Temple and Schur bounds for Cu₄ as a cubane

All 4 sites are Cu²⁺ (s = 1/2). H = Σ J Sᵢ·Sⱼ over 6 bonds (model values, cm⁻¹):
J = 12 on 1–2
J = 10 on 1–4
J = −10 on 2–3, 2–4, 3–4
J = 8 on 1–3
Bound E(S), the lowest energy of total spin S, and find the ground state's spin.

Bounds are rounded outwards (lower ones down, upper ones up), and the squared elements w and the terms of Schur's sum are rounded up. Errors and differences come from the printed numbers.

With S(…) summing spins, H is H₀ = −10 S₂·S₄ − 10 S(2,4)·S₃ + 10 S₁·S(2,3,4) plus V = 2 S₁·S₂ − 2 S₁·S₃. If S(2,4) and S(2,3,4) have spins a and b, H₀ has Kambe's levels ε = −10 b(b+1) + 5 S(S+1) + 7.5. Piece by piece,
  2 S₁·S₂ ≥ −2×(1/2)×(1/2 + 1) = −1.5
  −2 S₁·S₃ ≥ −2×(1/2)×(1/2) = −0.5
So V ≥ −1.5 − 0.5 = −2.

By Weyl, a sector's nth level is at least its nth ε − 2; ρ is this bound for n = 2. Its first Kambe state has ⟨H⟩ = η ≥ E, where each bond of V adds J × projection factors × the dot product of the groups it joins. V's squared elements w to other states follow from 6j symbols, and only nonzero ones are listed. Temple gives E ≥ η − Σw/(ρ − η) if η < ρ. The Schur complement gives E ≥ L if L < ρ and Σ w/(ε − 2 − L) ≤ η − L.

S = 1, 3 multiplets: (a, b) = (1, 3/2) at ε = −20, (0, 1/2) at 10, (1, 1/2) at 10.
  η = −20 + 2×(1/3)×(−5/4) − 2×(1/3)×(−5/4) = −20, and ρ = 8.
  To (0, 1/2) at 10: w = 2²×1/6 < 0.6667
  To (1, 1/2) at 10: w = (2 + 2×2)²×1/18 = 2
  Temple: E ≥ −20 − 2.6667/28 ≥ −20.0953.
  Schur: L = −20.095 works, as 0.6667/28.095 + 2/28.095 ≤ 0.02374 + 0.07119 = 0.09493 ≤ 0.095.

S = 2, 1 multiplet: (a, b) = (1, 3/2) at ε = 0.
  η = 0 + 2×(1/3)×(3/4) − 2×(1/3)×(3/4) = 0, which is E.

S = 0, 2 multiplets: (a, b) = (0, 1/2) at ε = 0, (1, 1/2) at 0.
  η = 0 + 0 − 2×(−3/4) = 1.5. The lowest ε is degenerate, so Weyl's E ≥ −2 stands.

Diagonalization certifies −20.08866 ≤ E(1) ≤ −20.08865. Errors from that upper end, relative to η − E ≈ −20 + 20.08865 = 0.08865, with Schur and Ritz keeping the lowest Kambe states exactly:
  Weyl: ≥ −22 (2156%)
  Temple: ≥ −20.0953 (7.5%)
  1 state: ≥ −20.095 (7.2%), ≤ −20 (100%)
With the true second level, about 9.47, in place of ρ, Temple's formula would give −20 − 2.6667/29.47 ≈ −20.0905, an error of 2.1%.

So S = 1 is lowest, by between −2 + 20.08865 = 18.08865 and 0 + 20.08866 = 20.08866 cm⁻¹.